Choosing moments to bound the energy of a C₁₁H₁₁ anion with one square in the Pariser–Parr–Pople model

The neutral parent is C₁₁H₁₁, with the SMILES [CH2]C=C(C=C)C1=CC(C=C)=C1. Its 11 carbons, numbered in that order, have one π orbital each, and the 11 bonds are 1–2–3–4–5, 6–7–8–9–10, 3–6, 6–11 and 8–11. The Hamiltonian is H = −t Σ hᵢⱼ + U Σ nᵢ↑nᵢ↓ + Σ Vᵢⱼ(nᵢ − 1)(nⱼ − 1), where hᵢⱼ = Σσ (c†ᵢσ cⱼσ + h.c.) hops along a bond. Here t = 2.4 eV and U = 11.26 eV. The geometry is idealized as flat, with bonds of 1.4 Å, regular rings, radial bonds from the rings and 120° angles in the chains; 1–2–3–4, 6–3–4–5, 2–3–6–7 and 11–8–9–10 are trans. The last sum has each pair of atoms once. At r Å apart, Vᵢⱼ is Ohno's form U/√(1 + (Ur/14.4)²) rounded to 0.01 eV, which at the shortest distances gives 7.59 eV at 1.40 Å, 6.11 eV at 1.98 Å and 5.25 eV at 2.425 Å.

E₀ is the lowest energy of this finite lattice model with 12 π electrons. Which of 10 families of constraints raise a lower bound on it most cheaply?

Bounds are rounded outwards (lower ones down, upper ones up), and in the table of candidates, shares between 1.5% and 2% are rounded down. Unless stated otherwise, gaps and percentages come from the printed numbers.

The Hückel levels are ±5.642, ±4.262, ±2.658, ±2.400, ±0.734 and 0 eV, so 12 free electrons close a shell below a gap of 0.734 eV, at a total of −31.39 eV. With the interaction, the best determinant found, which breaks spin symmetry with |n↑ − n↓| up to 0.61, gives E₀ ≤ −11.926 eV, and a Lanczos vector of spin 1 over 213,444 determinants gives E₀ ≤ −13.103 eV. Their difference, 1.177 eV, serves as the correlation energy.

A ground state makes the matrix ⟨A†B⟩ positive semidefinite for A, B in any list of operators, and has ⟨A†(Σnᵢ − 12)⟩ = 0, so the least ⟨H⟩ under these conditions is a lower bound. The first list has 1, cᵢσ, nᵢ, nᵢ↑nᵢ↓, cᵢ↑cᵢ↓, the spins Sᵢ and their adjoints. Averaging over spin rotations leaves 407 unknown moments, and the bound is −21.437 eV. No state has the optimal moments found. They make atom 2 empty, single and double with probabilities p₀ = 0.000, p₁ = 0.904 and p₂ = 0.096, for which Cauchy–Schwarz limits √(⟨h₁₂⟩² + ⟨h₂₃⟩²) to √(8p₁)(√p₀ + √p₂) = 0.83, yet they have √(1.682² + 0.958²) = 1.94.

At atom 3 the equations of motion are
  [c₃↑, H] = −2.4c₂↑ − 2.4c₄↑ − 2.4c₆↑ + 11.26n₃↓c₃↑ + φc₃↑,
  [n₃↓c₃↑, H] = 11.26n₃↓c₃↑ + φn₃↓c₃↑ − 2.4(n₃↓c₂↑ − S⁻₃c₂↓ + c†₂↓c₃↑c₃↓) − 2.4(n₃↓c₄↑ − S⁻₃c₄↓ + c†₄↓c₃↑c₃↓) − 2.4(n₃↓c₆↑ − S⁻₃c₆↓ + c†₆↓c₃↑c₃↓),
where φ = 7.59(n₂ − 1) + 7.59(n₄ − 1) + 7.59(n₆ − 1) + 5.25(n₁ − 1) + … is the potential of the other atoms.
They suggest some of these 10 candidates, each taken together with adjoints, spin-rotated images and i ↔ j:
- Hubbard operators: nᵢ↓cᵢ↑ on the 11 atoms
- bond hops: c†ᵢσ cⱼσ′ on the 11 bonds
- spin-dressed electrons: Sᶻᵢcⱼ↑ + S⁻ᵢcⱼ↓ on the 11 bonds
- charge-dressed electrons: nᵢcⱼ↑ on the 11 bonds
- pair-dressed holes: c†ⱼ↓cᵢ↑cᵢ↓ on the 11 bonds
- spin twists: Sᵢ×Sⱼ on the 11 bonds
- spin-dressed Hubbard operators: Sᶻᵢ(nⱼ↓ − ½)cⱼ↑ + S⁻ᵢ(nⱼ↑ − ½)cⱼ↓ on the 11 bonds
- distant spin dressings: Sᶻᵢcₖ↑ + S⁻ᵢcₖ↓ on the 12 pairs i, k two bonds apart
- distant hops: c†ᵢσ cₖσ′ on the 12 pairs i, k two bonds apart
- two-site density matrices: ρ ⪰ 0 on the 11 bonds

Each round tries every candidate left. The table gives the share of the remaining gap that it closes, and in brackets the moments that it adds. Of those that close at least 2% and a third of the round's largest share, the best per added moment is kept. A row ends when its family is kept. We stop after six rounds. Figures for sets whose bounds aren't printed use unrounded values.

candidate | round 1 | round 2 | round 3 | round 4 | round 5 | round 6
Hubbard operators | 40% (165) | 27% (132)
bond hops | 64% (523) | 50% (501) | 41% (501)
spin-dressed electrons | 0% (437) | 20% (404) | 13% (602) | 25% (560) | 13% (494)
charge-dressed electrons | 29% (435) | 13% (402) | 31% (600) | 18% (558) | 7% (492) | 14% (844)
pair-dressed holes | 29% (412) | 14% (390) | 3% (588) | 5% (560) | 3% (492) | 9% (844)
spin twists | 0% (55) | 1% (55) | 0% (55) | 3% (165) | 3% (297) | 2% (241)
spin-dressed Hubbard operators | 0% (493) | 9% (460) | 6% (602) | 3% (602) | 1% (602) | 2% (874)
distant spin dressings | 0% (497) | 1% (497) | 8% (659) | 17% (605) | 9% (531) | 12% (947)
distant hops | 1% (573) | 2% (573) | 1.8% (549) | 44% (885)
two-site density matrices | 31% (33)

round | added | moments | largest block | seconds for the kept set | E₀ ≥ | gap/correlation energy
1 | two-site density matrices | 440 | 22 | 0.2 | −18.839 | 487%
2 | Hubbard operators | 572 | 22 | 0.3 | −17.308 | 357%
3 | bond hops | 1073 | 44 | 1.4 | −15.580 | 210%
4 | distant hops | 1958 | 68 | 5.3 | −14.485 | 117%
5 | spin-dressed electrons | 2452 | 68 | 7.4 | −14.301 | 102%
6 | charge-dressed electrons | 3296 | 68 | 18 | −14.129 | 87%

The spin-dressed electrons work together with the two-site density matrices: they raise the bound by under 0.001 eV in round 1, but by 1.168 eV in round 2. Once the distant hops are in, the gain from charge-dressed electrons falls from 0.434 eV to 0.091 eV. Leaving one family out of the final set multiplies its gap by 1.04 (two-site density matrices), 1.18 (Hubbard operators), 2.1 (bond hops), 1.30 (distant hops), 1.26 (spin-dressed electrons) and 1.17 (charge-dressed electrons).

Here are some uncertified moments of the optima found, beside the trial state's. Spin correlations are left out where the energy needn't fix them yet.

moment | round 1 | round 2 | round 6 | trial state
⟨n₁⟩ | 1.108 | 1.136 | 1.159 | 1.178
⟨n₂⟩ | 1.002 | 1.010 | 1.002 | 0.981
⟨n₃⟩ | 1.153 | 1.129 | 1.130 | 1.171
⟨n₄⟩ | 0.944 | 0.955 | 0.993 | 0.975
⟨n₅⟩ | 1.136 | 1.170 | 1.190 | 1.200
⟨n₁↑n₁↓⟩ | 0.176 | 0.219 | 0.243 | 0.266
⟨n₂↑n₂↓⟩ | 0.136 | 0.208 | 0.192 | 0.189
⟨n₃↑n₃↓⟩ | 0.161 | 0.300 | 0.275 | 0.316
⟨n₄↑n₄↓⟩ | 0.101 | 0.182 | 0.191 | 0.187
⟨n₅↑n₅↓⟩ | 0.192 | 0.249 | 0.262 | 0.280
⟨h₁₂⟩ | 1.574 | 1.590 | 1.559 | 1.623
⟨h₂₃⟩ | 1.087 | 1.010 | 0.972 | 0.897
⟨h₃₄⟩ | 1.081 | 0.995 | 0.993 | 0.908
⟨h₃₆⟩ | 1.016 | 1.062 | 1.005 | 1.067
⟨h₄₅⟩ | 1.585 | 1.612 | 1.546 | 1.615
⟨S₁·S₂⟩ | – | – | −0.357 | −0.369
⟨S₂·S₃⟩ | – | – | −0.140 | −0.101
⟨S₃·S₄⟩ | – | – | −0.142 | −0.102
⟨S₃·S₆⟩ | – | – | −0.149 | −0.125

The mean occupations per one-electron orbital, each rounded on its own, are:

level | round 1 | round 2 | round 6 | trial state
−5.642 | 1.990 | 1.997 | 1.980 | 1.984
−4.262 | 1.994 | 1.993 | 1.977 | 1.976
−2.658 | 1.982 | 1.990 | 1.947 | 1.944
−2.400 | 2.000 | 1.962 | 1.936 | 1.942
−0.734 | 1.973 | 1.913 | 1.863 | 1.916
0.000 | 1.436 | 1.277 | 1.180 | 1.000
0.734 | 0.586 | 0.784 | 0.864 | 1.008
2.400 | 0.001 | 0.040 | 0.078 | 0.075
2.658 | 0.026 | 0.035 | 0.096 | 0.083
4.262 | 0.011 | 0.007 | 0.041 | 0.046
5.642 | 0.002 | 0.003 | 0.039 | 0.027

With the multipliers checked in interval arithmetic, the families kept give −14.129 ≤ E₀ ≤ −13.103 eV. For the plain Hubbard model on the same graph, in units of t, here is the bracket with the first list and Hubbard operators, and the share of it that one more family closes.

model | Hubbard, U = 1t | Hubbard, U = 2t | Hubbard, U = 4t
E₀ ≤ | −9.931 | −7.310 | −3.208
E₀ ≥ | −10.274 | −8.071 | −4.474
bond hops | 1% | 2% | 3%
spin-dressed electrons | 55% | 50% | 50%
charge-dressed electrons | 16% | 12% | 14%
pair-dressed holes | 7% | 5% | 5%
spin twists | 0% | 0% | 0%
spin-dressed Hubbard operators | 7% | 6% | 7%
distant spin dressings | 52% | 44% | 40%
distant hops | 3% | 0% | 0%
two-site density matrices | 1% | 2% | 5%